Two bosons in a triple well, in one dimension

Two bosons (ħ = m = 1) move in the continuum on the whole line, in the potential v(x) = −3 exp(−(x + 2)²) − 2.5 exp(−x²) − 2.5 exp(−(x − 2)²). They have the Rydberg-dressed repulsion w(r) = 2/[1 + r⁶]. E is the lowest level, and E′ the second level.

Bounds, including those on v and orbital energies, are rounded outwards (lower ones down, upper ones up). Gaps come from the printed numbers.

Cutting the line at ±7 with Neumann conditions can only lower E, and v ≥ −0.001 outside. With one or two particles out there, their repulsion dropped and the rest bounded as below, the energy is at least −2.284 − 0.001 = −2.285 or −2 × 0.001 = −0.002. So a lower bound for |x| < 7 holds on the whole line, up to −2.285.

Inside the cuts, orbitals 1 to 4 have energies of at least −2.284, −1.934, −1.455, −0.592. Dropping w gives E ≥ −2 × 2.284 = −4.568.

A preliminary trial state gives E ≤ −4.16. Bazley's inequality w ≥ P[P(w + c)⁻¹P]⁻¹P − c holds for any projection P and shift c > 0. If P keeps the orbital products with energy under the cutoff −4.16 + c, all others stay at or above −4.16, and a finite matrix gives the bound. For the orbitals (1,1) alone, ⟨w⟩ ≈ 1.027 would become 1/0.7876 − 0.7 ≈ 0.570 at c = 0.7. The cutoff −3.46 keeps (1,1), (1,2), (1,3) and (2,2), where 1/(w + 0.7) ≈ [[0.788, −0.190, 0.061, −0.213], [−0.190, 0.887, −0.295, 0.140], [0.061, −0.295, 0.930, −0.128], [−0.213, 0.140, −0.128, 0.941]]. From unrounded entries and orbital energies, H becomes [[−3.858, 0.267, 0.031, 0.284], [0.267, −3.589, 0.392, −0.084], [0.031, 0.392, −3.225, 0.114], [0.284, −0.084, 0.114, −3.411]], which gives −4.185. The best trial state's main configurations in the first eight orbitals have these uncertified weights.
orbitals | energy | in that matrix's lowest state | in the best trial state
(1,1) | −2 × 2.284 = −4.568 | 0.5299 | 0.4624
(1,2) | −2.284 − 1.934 = −4.218 | 0.2844 | 0.2989
(2,2) | −2 × 1.934 = −3.868 | 0.1295 | 0.1460
(1,3) | −2.284 − 1.455 = −3.739 | 0.0561 | 0.0764
(2,3) | −1.934 − 1.455 = −3.389 | left out | 0.0063
(3,3) | −2 × 1.455 = −2.910 | left out | 0.0048
(1,4) | −2.284 − 0.592 = −2.876 | left out | 0.0033
all others | – | 0.0001 | 0.0019

Rayleigh–Ritz with walls at ±7 gives upper bounds, and gaps are relative to w's effect, 0.403.
c | cutoff | Neumann states | lower | upper | gap | time
0.7 | −3.46 | 4 | −4.185 | −4.142 | 11% | 70 ms
2 | −2.16 | 10 | −4.1671 | −4.1616 | 1.4% | 60 ms
5 | 0.84 | 53 | −4.1652 | −4.1641 | 0.27% | 70 ms
10 | 5.84 | 138 | −4.16476 | −4.16429 | 0.12% | 0.099 s
30 | 25.84 | 463 | −4.1646122 | −4.1646041 | 0.0020% | 0.35 s
At the fixed cutoff 5.84, c = 0.5 gives −4.16772, c = 5 gives −4.16514, c = 10 gives −4.16476 and c = 11 gives only the omitted states' 5.84 − 11 = −5.16. Altogether −4.1646122 ≤ E ≤ −4.1646041.

The same method encloses the other states.
state | bound without w (inside the cuts) | main orbitals and weight | lower | upper | minus E
second level | −4.218 | (1,2), 28% | −3.663724 | −3.663706 | [0.5008801, 0.5009062]
third level | −3.868 | (2,2), 56% | −3.317840 | −3.317818 | [0.8467641, 0.8467942]

Other repulsions give:
w | E | E′ − E
0.2/[1 + r⁶] | [−4.47224, −4.47223] | [0.33920, 0.33923]
0.5/[1 + r⁶] | [−4.36282, −4.36281] | [0.34241, 0.34243]
1/[1 + r⁶] | [−4.25408, −4.25406] | [0.39365, 0.39369]
3/[1 + r⁶] | [−4.12621, −4.12619] | [0.56116, 0.56122]